Temple and Schur bounds for Fe₅ as a square pyramid

All 5 sites are Fe³⁺ (s = 5/2). H = Σ J Sᵢ·Sⱼ over 8 bonds (model values, cm⁻¹):
J = 35 on 1–5, 3–5
J = 30 on 2–5, 4–5
J = 11 on 1–4
J = 10 on 1–2, 2–3, 3–4
Bound E(S), the lowest energy of total spin S, and find the ground state's spin.

Bounds are rounded outwards (lower ones down, upper ones up), and the squared elements w and the terms of Schur's sum are rounded up. Errors and differences come from the printed numbers.

With S(…) summing spins, H is H₀ = 10 S(1,3)·S(2,4) + 30 S(1,2,3,4)·S₅ plus V = S₁·S₄ + 5 S₁·S₅ + 5 S₃·S₅. If S(1,3), S(2,4) and S(1,2,3,4) have spins a, b and c, H₀ has Kambe's levels ε = −5 a(a+1) − 5 b(b+1) − 10 c(c+1) + 15 S(S+1) − 131.25. Piece by piece,
  5 S₅·S(1,3) ≥ −5×(5/2)×(5 + 1) = −75
  S₁·S₄ ≥ −(5/2)×(5/2 + 1) = −8.75
So V ≥ −75 − 8.75 = −83.75.

By Weyl, a sector's nth level is at least its nth ε − 83.75; ρ is this bound for n = 2. Its first Kambe state has ⟨H⟩ = η ≥ E, where each bond of V adds J × projection factors × the dot product of the groups it joins. V's squared elements w to other states follow from 6j symbols, and only nonzero ones are listed. Temple gives E ≥ η − Σw/(ρ − η) if η < ρ. The Schur complement gives E ≥ L if L < ρ and Σ w/(ε − 83.75 − L) ≤ η − L.

S = 9/2, 115 multiplets: (a, b, c) = (5, 5, 7) at ε = −620, (4, 5, 7) at −570, (5, 4, 7) at −570, (3, 5, 7) at −530, …
  η = −620 + 1×(1/2)×(1/2)×(−2) + 5×(1/4)×(−20) + 5×(1/4)×(−20) = −670.5, and ρ = −653.75.
  To (4, 5, 7) at −570: w = (7×1 − 5×5 + 5×5)²×3/28 = 5.25
  To (5, 4, 7) at −570: w = 21/4 = 5.25
  To (4, 4, 7) at −520: w < 0.3542
  To (5, 5, 6) at −480: w = (5 + 5)²×405/104 < 389.5
  Temple: E ≥ −670.5 − 400.3542/16.75 ≥ −694.41.
  Schur: L = −674.53 works, as 5.25/20.78 + 5.25/20.78 + 0.3542/70.78 + 389.5/110.78 ≤ 0.253 + 0.253 + 0.006 + 3.516 = 4.028 ≤ 4.03.

S = 11/2, 100 multiplets: (a, b, c) = (5, 5, 8) at ε = −615, (4, 5, 8) at −565, (5, 4, 8) at −565, (3, 5, 8) at −525, …
  η = −615 + 1×(1/2)×(1/2)×6 + 5×(1/4)×(−45/2) + 5×(1/4)×(−45/2) = −669.75, and ρ = −648.75.
  To (4, 5, 8) at −565: w = (8×1 − 5×5 + 5×5)²×19/256 = 4.75
  To (5, 4, 8) at −565: w = 19/4 = 4.75
  To (4, 4, 8) at −515: w < 0.132
  To (5, 5, 7) at −455: w = (5 + 5)²×209/64 < 326.6
  Temple: E ≥ −669.75 − 336.232/21 ≥ −685.77.
  Schur: L = −672.6 works, as 4.75/23.85 + 4.75/23.85 + 0.132/73.85 + 326.6/133.85 ≤ 0.2 + 0.2 + 0.002 + 2.441 = 2.843 ≤ 2.85.

S = 7/2, 120 multiplets: (a, b, c) = (5, 5, 6) at ε = −615, (4, 5, 6) at −565, (5, 4, 6) at −565, (3, 5, 6) at −525, …
  η = −615 + 1×(1/2)×(1/2)×(−9) + 5×(1/4)×(−35/2) + 5×(1/4)×(−35/2) = −661, and ρ = −648.75.
  To (4, 5, 6) at −565: w = (6×1 − 5×5 + 5×5)²×119/864 < 4.959
  To (5, 4, 6) at −565: w < 4.959
  To (4, 4, 6) at −515: w < 0.6297
  To (5, 5, 5) at −495: w = (5 + 5)²×2975/704 < 422.6
  Temple: E ≥ −661 − 433.1477/12.25 ≥ −696.36.
  Schur: L = −666.4 works, as 4.959/17.65 + 4.959/17.65 + 0.6297/67.65 + 422.6/87.65 ≤ 0.281 + 0.281 + 0.01 + 4.822 = 5.394 ≤ 5.4.

S = 13/2, 79 multiplets: (a, b, c) = (5, 5, 9) at ε = −600, (4, 5, 9) at −550, (5, 4, 9) at −550, (5, 5, 8) at −420, …
  η = −600 + 1×(1/2)×(1/2)×15 + 5×(1/4)×(−25) + 5×(1/4)×(−25) = −658.75, and ρ = −633.75.
  To (4, 5, 9) at −550: w = (9×1 − 5×5 + 5×5)²×25/648 = 3.125
  To (5, 4, 9) at −550: w = 25/8 = 3.125
  To (5, 5, 8) at −420: w = (5 + 5)²×325/136 < 239
  Temple: E ≥ −658.75 − 245.25/25 ≥ −668.56.
  Schur: L = −660.51 works, as 3.125/26.76 + 3.125/26.76 + 239/156.76 ≤ 0.117 + 0.117 + 1.525 = 1.759 ≤ 1.76.

Diagonalization certifies −673.219 ≤ E(9/2) ≤ −673.218. Errors from that upper end, relative to η − E ≈ −670.5 + 673.218 = 2.718, with Schur and Ritz keeping the lowest Kambe states exactly:
  Weyl: ≥ −703.75 (1123%)
  Temple: ≥ −694.41 (780%)
  1 state: ≥ −674.53 (48%), ≤ −670.5 (100%)
  3 states: ≥ −674.24 (38%), ≤ −670.71 (92%)
  5 states: ≥ −674.24 (38%), ≤ −670.71 (92%)
  11 states: ≥ −673.234 (0.59%), ≤ −673.163 (2.0%)
  16 states: ≥ −673.231 (0.48%), ≤ −673.173 (1.7%)
Second-order perturbation theory, −670.5 − 5.25/50 − 5.25/50 − 0.3542/100 − 389.5/140 ≈ −673.50, is too low by 10% of η − E.

For other spins Weyl gives E(5/2) ≥ −683.75 from (5, 5, 5), E(3/2) ≥ −658.75 from (5, 5, 4), E(15/2) ≥ −658.75 from (5, 5, 10), and no less for the rest. Schur improves that to E(5/2) ≥ −648.3. So S = 9/2 is lowest, by between −672.6 + 673.218 = 0.618 and −669.75 + 673.219 = 3.469 cm⁻¹.